Overlapping pair projectors on a graph of six sites and eight bonds

Each site has d states, and Pᵢⱼ projects two sites on the pair state (i,j) = Σₖ|kk⟩/√d. Enclose the lowest eigenvalue E₀ of
  (a) H = −2P₁₂ − P₁₃ − P₂₄ − 3P₃₅ − P₃₆ − P₄₅ − 3P₄₆ − 2P₅₆, with d = 3
  (b) H = −3P₁₂ − 4P₁₃ − 4P₂₄ − 2P₃₅ − 2P₃₆ − 2P₄₅ − 2P₄₆ − 3P₅₆, with d = 3
  (c) H = −P₁₂ − P₁₃ − 4P₂₄ − 4P₃₅ − P₃₆ − P₄₅ − 3P₄₆ − 4P₅₆, with d = 5

Bounds, including intermediate ones, are rounded outwards (lower ones down, upper ones up). Percentages come from the rounded numbers as printed.

(a) Giving each term its own lowest eigenvalue, E₀ ≥ −14. Two projectors that share a site obey PP′P = P/d², so their ranges overlap by 1/d. Divide each bond's coupling into weights w for its two ends. Around one site, Σ wP is then at most the top eigenvalue of the Gram matrix with diagonal w and other entries √(ww′)/d. That matrix is diagonal plus rank one, so a number λ, no less than any w, is at least that eigenvalue if Σ w/(dλ − (d − 1)w) ≤ 1. Split −H into the left sides of
  P₁₂ + (1/2)P₁₃ ≤ 1.1, as 1/1.3 + 0.5/2.3 ≤ 0.9867
  P₁₂ + (1/2)P₂₄ ≤ 1.1, as 1/1.3 + 0.5/2.3 ≤ 0.9867
  (1/2)P₁₃ + P₃₅ + (1/2)P₃₆ ≤ 1.21, as 0.5/2.63 + 1/1.63 + 0.5/2.63 ≤ 0.9938
  (1/2)P₂₄ + (1/2)P₄₅ + P₄₆ ≤ 1.21, as 0.5/2.63 + 0.5/2.63 + 1/1.63 ≤ 0.9938
  2P₃₅ + (1/2)P₄₅ + P₅₆ ≤ 2.28, as 2/2.84 + 0.5/5.84 + 1/4.84 ≤ 0.9965
  (1/2)P₃₆ + 2P₄₆ + P₅₆ ≤ 2.28, as 0.5/5.84 + 2/2.84 + 1/4.84 ≤ 0.9965
So E₀ ≥ −9.18.

For an upper bound, take 5a + b + c with a = (1,2)(3,5)(4,6), b = (1,2)(3,4)(5,6), c = (1,2)(3,6)(4,5). Two such products, drawn together, form loops, and overlap by d^(loops − pairs). Pᵢⱼ multiplies that by 1 if i and j are an odd number of steps apart on a loop, by 1/d if an even number, and by 1/d² if on different loops. So
  ⟨a|H|a⟩ = −(8 + 6/9) = −26/3
  ⟨a|b⟩ = 1/3, ⟨a|H|b⟩ = −(1/3)(10 + 2/3 + 2/9) = −98/27
  ⟨a|c⟩ = 1/3, ⟨a|H|c⟩ = −(1/3)(10 + 2/3 + 2/9) = −98/27
  ⟨b|H|b⟩ = −(4 + 10/9) = −46/9
  ⟨b|c⟩ = 1/3, ⟨b|H|c⟩ = −(1/3)(6 + 6/3 + 2/9) = −74/27
  ⟨c|H|c⟩ = −(4 + 10/9) = −46/9
and ⟨H⟩ = [25·(−26/3) + 10·(−98/27) + 10·(−98/27) − 46/9 + 2·(−74/27) − 46/9]/[25 + 10·(1/3) + 10·(1/3) + 1 + 2·(1/3) + 1] = −8234/927 ≤ −8.8824.

Hence −9.18 ≤ E₀ ≤ −8.8824, a gap of 4.1% of the trial energy's depth below the spectrum's mean (at −14/9). Numerically (uncertified) E₀ ≈ −8.9527, so the lower bound has 76% of the slack.

(b) Term by term, E₀ ≥ −22. Split −H into the left sides of
  (3/2)P₁₂ + 2P₁₃ ≤ 2.38, as 1.5/4.14 + 2/3.14 ≤ 0.9993
  (3/2)P₁₂ + 2P₂₄ ≤ 2.38, as 1.5/4.14 + 2/3.14 ≤ 0.9993
  2P₁₃ + P₃₅ + P₃₆ ≤ 2.42, as 2/3.26 + 1/5.26 + 1/5.26 ≤ 0.9938
  2P₂₄ + P₄₅ + P₄₆ ≤ 2.42, as 2/3.26 + 1/5.26 + 1/5.26 ≤ 0.9938
  P₃₅ + P₄₅ + (3/2)P₅₆ ≤ 2, as 1/4 + 1/4 + 1.5/3 = 1
  P₃₆ + P₄₆ + (3/2)P₅₆ ≤ 2, as 1/4 + 1/4 + 1.5/3 = 1
So E₀ ≥ −68/5 = −13.6.

For an upper bound, take 5a + b + c with a = (1,3)(2,4)(5,6), b = (1,2)(3,5)(4,6), c = (1,2)(3,6)(4,5). So
  ⟨a|H|a⟩ = −(11 + 11/9) = −110/9
  ⟨a|b⟩ = 1/9, ⟨a|H|b⟩ = −(1/9)(18 + 4/3) = −58/27
  ⟨a|c⟩ = 1/9, ⟨a|H|c⟩ = −(1/9)(18 + 4/3) = −58/27
  ⟨b|H|b⟩ = −(7 + 15/9) = −26/3
  ⟨b|c⟩ = 1/3, ⟨b|H|c⟩ = −(1/3)(11 + 3/3 + 8/9) = −116/27
  ⟨c|H|c⟩ = −(7 + 15/9) = −26/3
and ⟨H⟩ = [25·(−110/9) + 10·(−58/27) + 10·(−58/27) − 26/3 + 2·(−116/27) − 26/3]/[25 + 10·(1/9) + 10·(1/9) + 1 + 2·(1/3) + 1] = −3370/269 ≤ −12.5278.

Hence −13.6 ≤ E₀ ≤ −12.5278, a gap of 11% of the trial energy's depth below the spectrum's mean (at −22/9). Numerically E₀ ≈ −12.9175, so the lower bound has 64% of the slack.

(c) Term by term, E₀ ≥ −19. Split −H into the left sides of
  P₁₂ + P₂₄ ≤ 1.2, as 1/2 + 1/2 = 1
  P₁₃ + P₃₅ + (1/2)P₃₆ ≤ 1.26, as 1/2.3 + 1/2.3 + 0.5/4.3 ≤ 0.9859
  3P₂₄ + (1/2)P₄₅ + (5/2)P₄₆ ≤ 3.39, as 3/4.95 + 0.5/14.95 + 2.5/6.95 ≤ 0.9993
  3P₃₅ + (1/2)P₄₅ + (7/2)P₅₆ ≤ 3.99, as 3/7.95 + 0.5/17.95 + 3.5/5.95 ≤ 0.9935
  (1/2)P₃₆ + (1/2)P₄₆ + (1/2)P₅₆ ≤ 0.7, as 0.5/1.5 + 0.5/1.5 + 0.5/1.5 = 1
So E₀ ≥ −10.54.

For an upper bound, take 3a + 2b + c with a = (1,3)(2,4)(5,6), b = (1,6)(2,4)(3,5), c = (1,2)(3,5)(4,6). So
  ⟨a|H|a⟩ = −(9 + 10/25) = −47/5
  ⟨a|b⟩ = 1/5, ⟨a|H|b⟩ = −(1/5)(13 + 1/5 + 5/25) = −67/25
  ⟨a|c⟩ = 1/25, ⟨a|H|c⟩ = −(1/25)(17 + 2/5) = −87/125
  ⟨b|H|b⟩ = −(8 + 11/25) = −211/25
  ⟨b|c⟩ = 1/5, ⟨b|H|c⟩ = −(1/5)(12 + 7/25) = −307/125
  ⟨c|H|c⟩ = −(8 + 11/25) = −211/25
and ⟨H⟩ = [9·(−47/5) + 12·(−67/25) + 6·(−87/125) + 4·(−211/25) + 4·(−307/125) − 211/25]/[9 + 12·(1/5) + 6·(1/25) + 4 + 4·(1/5) + 1] = −1081/109 ≤ −9.9174.

Hence −10.54 ≤ E₀ ≤ −9.9174, a gap of 6.8% of the trial energy's depth below the spectrum's mean (at −19/25).